How low can the lattice energy of rigid-ion MgLa₂O₄ be, over all crystal structures?

Ions are modelled as classical hard spheres with central point charges: Mg²⁺ of radius 0.7 Å, La³⁺ of radius 1.15 Å and O²⁻ of radius 1.4 Å. Two ions that don't overlap have the energy Z_i Z_j/r, with r in Å, so the unit is e²/(4πε₀ Å), about 14.4 eV. The radii only define a model, which needn't reproduce a real compound. Bound E₀, the infimum of the Ewald energy per formula unit over all periodic arrangements with the composition MgLa₂O₄, at any density and with any cell.

Bounds are rounded outwards (lower ones down, upper ones up), and the separate crystals' energies up. Gaps come from the printed bounds, as does the final percentage saved, which is rounded up.

Onsager spreads each charge over its ion's surface. By Newton's theorem no pair energy changes, and the total with the self-energies Z²/(2R) is a nonnegative field energy. So E₀ ≥ −(4/0.7 + 18/1.15 + 16/1.4)/2 ≈ −(5.7143 + 15.6522 + 11.4286)/2 ≥ −16.40. Shells of like sign may overlap, since that only lowers their repulsion. So the cations' shells can grow by δ if the anions' shrink by δ. The best δ solves 4/(0.7 + δ)² + 18/(1.15 + δ)² = 16/(1.4 − δ)², and δ = 0.28 gives E₀ ≥ −(4/0.98 + 18/1.43 + 16/1.12)/2 ≈ −(4.0816 + 12.5874 + 14.2857)/2 ≥ −15.48.

The contact distances are Mg–Mg 1.4, Mg–La 1.85, Mg–O 2.1, La–La 2.3, La–O 2.55, O–O 2.8, and the radius ratios are 0.50 and 0.82. Each structure type (or its antitype) below has its free parameters tuned within a range and is shrunk until ions touch. Only the nearest shells are listed.
type | O around Mg | O around La | touching, to 0.5% | volume (Å³) | E, at most
K₂NiF₄ (c/a = 2.91) | 6 at 2.10–2.11, 16 at 4.70–4.71 | 5 at 2.55–2.57, 4 at 3.04 | Mg–O, La–O | 108 | −12.876
spinel | 4 at 2.10, 12 at 4.15 | 6 at 2.55, 6 at 4.32 | Mg–O, La–O | 126 | −12.660
The first is I4/mmm with a = 4.207 and c/a = 2.914, La at (0, 0, 0.38), Mg at (0, 0, 0), O at (0, 1/2, 0) and (0, 0, 0.172). Separate crystals, MgO (rock salt type, −3.3286) + La₂O₃ (corundum type, −9.8144), give −13.143, which is lower.
The K₂NiF₄ type lies 2.604 above the better smearing bound. No shells overlap in it, so all of that is field energy.

More generally, replace each pair energy by a smooth h_ij(r) that is no larger beyond contact. If the matrix of Fourier transforms ĥ_ij(k) is positive semidefinite, the sum of h over all pairs and self-pairs is a sum of squares over k, so E₀ ≥ −[h_MgMg(0) + 2h_LaLa(0) + 4h_OO(0)]/2. A semidefinite program takes h_ij as a Gaussian-smoothed pair energy plus a polynomial in r² times a Gaussian, and interval arithmetic verifies it. Its dual is the relaxed optimum, a set of neighbour shells (uncertified, and counted only above 0.02 neighbours) that no crystal need have. Gaps are relative to the best lattice energy found.
method | O touching Mg | O touching La | h_MgMg(0), h_LaLa(0), h_OO(0) | lower bound | gap | seconds (per Gaussian width)
ionic radii | – | – | 5.714, 7.826, 2.857 | −16.40 | 25% | –
shifted radii | – | – | 4.082, 6.294, 3.571 | −15.48 | 18% | –
degree 3 | 11.3 | 8.91 | 3.975, 5.817, 3.181 | −14.17 | 7.8% | 0.6
degree 7 | 8.63 | 8.84 | 3.6800, 5.6607, 3.1823 | −13.866 | 5.5% | 0.9
degree 15 | 8.31 | 8.78 | 3.6540, 5.6329, 3.1882 | −13.837 | 5.3% | 1.5
degree 23 | 8.31 | 8.78 | 3.654, 5.633, 3.188 | −13.836 | 5.3% | 2.1
So −13.836 ≤ E₀ ≤ −13.143.

nearest shells | relaxed optimum | K₂NiF₄ type
Mg around Mg | 1.37 at 2.52, 5.39 at 3.99 | 4 at 4.21, 4 at 5.95
La around Mg | 9.71 at 3.11, 6.66 at 4.51 | 8 at 3.32, 2 at 4.66
O around Mg | 8.31 at 2.10, 23.6 at 4.19 | 6 at 2.10–2.11, 16 at 4.70–4.71
La around La | 6.2 at 3.70, 8.25 at 5.05 | 1 at 2.94, 4 at 4.21
O around La | 8.78 at 2.55, 23.6 at 4.72 | 5 at 2.55–2.57, 4 at 3.04
O around O | 9.87 at 2.92, 14.3 at 4.40 | 6 at 2.97–2.98, 2 at 3.54
Without the hard cores between like charges, the gap grows by less than a hundredth of itself.

So forming MgLa₂O₄ from the separate crystals above can save at most 5.3% of their lattice energy.